Handy–Bessis bounds for the well x⁸ − 2x⁴ + 8x²

A particle on the whole line has H = p² + V, with V = x⁸ − 2x⁴ + 8x² and ħ = 2m = 1. Bound the lowest level, E₀.

Bounds, including derived ones, are rounded outwards (lower ones down, upper ones up). Widths come from the printed numbers.

The lowest state has no node, so μₜ = ∫xᵗψ dx are the moments of a positive measure. For a test function h, (H − E)h = R with
  R = −h″ + (x⁸ − 2x⁴ + 8x² − E)h.
At E = E₀, ∫Rψ dx = 0. Taking h = xᵗ for even t gives
  μₜ₊₈ − 2μₜ₊₄ + 8μₜ₊₂ − Eμₜ − t(t − 1)μₜ₋₂ = 0
With μ₀ = 1, in terms of E, μ₂, μ₄ and μ₆,
  μ₈ = E − 8μ₂ + 2μ₄
  μ₁₀ = 2 + Eμ₂ − 8μ₄ + 2μ₆
  μ₁₂ = 2E − 4μ₂ + 4μ₄ + Eμ₄ − 8μ₆
  μ₁₄ = 4 − 8E + 64μ₂ + 2Eμ₂ − 2μ₄ + 4μ₆ + Eμ₆
  μ₁₆ = −16 + 4E + E² − 8μ₂ − 16Eμ₂ + 72μ₄ + 4Eμ₄ + 24μ₆

Their Hankel matrix must be positive. For instance,
  μ₄μ₈ − μ₆² = Eμ₄ − 8μ₂μ₄ + 2μ₄² − μ₆² ≥ 0
  μ₆μ₁₀ − μ₈² = −E² + 16Eμ₂ − 4Eμ₄ + 2μ₆ − 64μ₂² + 32μ₂μ₄ + Eμ₂μ₆ − 4μ₄² − 8μ₄μ₆ + 2μ₆² ≥ 0
Where that fails, some h has R > 0, which the integral above forbids at E₀. At E = 1.3,
  h = x⁴ − 4x² + 5
  h″ = 12x² − 8
  R = x¹² − 4x¹⁰ + 3x⁸ + 16x⁶ − 43.3x⁴ + 33.2x² + 1.5
R is positive, with minimum 1.5 at x = 0. As h > 0 too, the local energy E + R/h exceeds E, and E₀ > 1.3 (Barta).
At E = 3.5,
  h = x⁶ − 6x⁴ + 13x² − 9.4
  h″ = 30x⁴ − 72x² + 26
  R = x¹⁴ − 6x¹² + 11x¹⁰ + 10.6x⁸ − 77.5x⁶ + 113.8x⁴ − 48.7x² + 6.9
R is positive, with minimum 0.55 at x ≈ ±0.546. Here h changes sign at x ≈ ±1.23. Kept only where h < 0, so that hR < 0, the test function is a trial state of energy below E, so E₀ < 3.5.
The table has the best bounds found as more moments are used, each with an exactly checked h. Diagonalization guides the search for E. The interval's width is relative to the first excitation energy, E₁ − E₀ ≈ 5.55.

moments up to | largest parity block | E₀ | width | seconds
x⁸ | 3 | ≥ −0.1 | — | 0.03
x¹⁰ | 3 | ≥ −0.1 | — | 0.03
x¹² | 4 | ≥ 1.7 | — | 0.03
x¹⁴ | 4 | [1.7, 3.4] | 0.31 | 0.03
x¹⁶ | 5 | [2.55, 3.4] | 0.15 | 0.04
x²⁰ | 6 | [2.718, 2.79] | 0.013 | 0.04
x²⁴ | 7 | [2.7305, 2.7330] | 4.5×10⁻⁴ | 0.05
x²⁸ | 8 | [2.731012, 2.73125] | 4.3×10⁻⁵ | 0.06
x³² | 9 | [2.731013, 2.731069] | 1.0×10⁻⁵ | 0.08
x⁴⁰ | 11 | [2.73105412, 2.73105489] | 1.4×10⁻⁷ | 0.1

Any positive factor may multiply both the measure and the test function, which changes the recursion. With moments up to x²⁰, and factors scaled to the diagonalized state's size:

factor | E₀ | width
exp(−0.6x²) | [2.7272, 2.7321] | 8.8×10⁻⁴
exp(−1.4x²) | [2.7296, 2.7351] | 9.9×10⁻⁴
exp(−4x²) | [2.7284, 2.771] | 0.0077
exp(−0.5x⁴) | [2.715, 2.780] | 0.012
exp(−1.4x⁴) | ≤ 2.84 | —
exp(−3x⁴) | ≤ 3.06 | —

With the factor exp(−0.6x²),
  R = −h″ + 2.4xh′ + (x⁸ − 2x⁴ + 6.56x² + 1.2 − E)h
  μₜ₊₈ − 2μₜ₊₄ + 6.56μₜ₊₂ + [1.2(2t + 1) − E]μₜ − t(t − 1)μₜ₋₂ = 0
At E = 2.7,
  h = x⁸ − 5x⁶ + 13x⁴ − 29.4x² + 39
  h′ = 8x⁷ − 30x⁵ + 52x³ − 58.8x
  h″ = 56x⁶ − 150x⁴ + 156x² − 58.8
  R = x¹⁶ − 5x¹⁴ + 11x¹² − 12.84x¹⁰ − 2.1x⁸ + 23.58x⁶ − 15.564x⁴ + 2.82x² + 0.3
R is positive, with minimum 0.30 at x ≈ ±0.629. Also h > 0, so E₀ > 2.7.
At E = 2.9,
  h = x⁶ − 6x⁴ + 20x² − 26
  h′ = 6x⁵ − 24x³ + 40x
  h″ = 30x⁴ − 72x² + 40
  R = x¹⁴ − 6x¹² + 18x¹⁰ − 7.44x⁸ − 66.66x⁶ + 105.8x⁴ − 36.56x² + 4.2
R is positive, with minimum 0.56 at x ≈ ±0.467. Here h changes sign at x ≈ ±1.50, so E₀ < 2.9.

moments up to | E₀ with this factor | width | seconds
x⁸ | ≥ 1.1 | — | 0.02
x¹⁰ | [1.1, 3.7] | 0.47 | 0.03
x¹² | [2.49, 3.7] | 0.22 | 0.04
x¹⁴ | [2.49, 2.84] | 0.063 | 0.03
x¹⁶ | [2.712, 2.84] | 0.023 | 0.04
x²⁰ | [2.7272, 2.7321] | 8.8×10⁻⁴ | 0.05
x²⁴ | [2.73088, 2.7317] | 1.5×10⁻⁴ | 0.05
x²⁸ | [2.73093, 2.731103] | 3.1×10⁻⁵ | 0.07
x³² | [2.731047, 2.731069] | 4.0×10⁻⁶ | 0.08
x⁴⁰ | [2.73105440, 2.73105481] | 7.4×10⁻⁸ | 0.1

Perturbation theory about the oscillator 7.84x², whose lowest state is exp(−1.4x²), multiplies that state by 1 + h₁ + h₂ + …, with
  h₁ = (73743x² + 103950x⁴ − 98000x⁶ − 58800x⁸)/2634240
Its partial sums, of the terms as rounded, compare with the best bounds on E₀ as follows.

order | energy term | sum | (sum − nearer bound)/(E₁ − E₀)
0 and 1 | ≈ 2.7440 | 2.7440 | 0.0023
2 | ≈ −0.0433 | 2.7007 | −0.0055
3 | ≈ 0.2323 | 2.9330 | 0.036
4 | ≈ −3.0847 | −0.1517 | −0.52
5 | ≈ 81.6394 | 81.4877 | 14

Let E* be the lowest level for odd states. With test functions x exp(−0.6x²) h,
  R = −h″ + (2.4x − 2x⁻¹)h′ + (x⁸ − 2x⁴ + 6.56x² + 3.6 − E)h
  μₜ₊₈ − 2μₜ₊₄ + 6.56μₜ₊₂ + [1.2(2t + 3) − E]μₜ − t(t + 1)μₜ₋₂ = 0
  μ₈ = −3.6 + E − 6.56μ₂ + 2μ₄
  μ₁₀ = 6 − 8.4μ₂ + Eμ₂ − 6.56μ₄ + 2μ₆
  μ₁₂ = −7.2 + 2E + 6.88μ₂ − 9.2μ₄ + Eμ₄ − 6.56μ₆
At E = 8.1,
  h = x⁸ − 6x⁶ + 20x⁴ − 53x² + 70
  h′ = 8x⁷ − 36x⁵ + 80x³ − 106x
  h″ = 56x⁶ − 180x⁴ + 240x² − 106
  R = x¹⁶ − 6x¹⁴ + 18x¹² − 34.44x¹⁰ + 5.34x⁸ + 105.8x⁶ − 133.68x⁴ + 43.3x² + 3
R is positive, with minimum 0.78 at x ≈ ±0.901. Also h > 0, so E* > 8.1.
At E = 8.6,
  h = x⁶ − 10x⁴ + 40x² − 54
  h′ = 6x⁵ − 40x³ + 80x
  h″ = 30x⁴ − 120x² + 80
  R = x¹⁴ − 10x¹² + 38x¹⁰ − 27.44x⁸ − 136.2x⁶ + 282.4x⁴ − 162.24x² + 30
R is positive, with minimum 1.2 at x ≈ ±0.648. Here h changes sign at x ≈ ±1.61, so E* < 8.6.
Moments up to x⁴⁰ put E* in [8.2826096, 8.28261264], and E* − E₀ in [5.55155479, 5.55155824].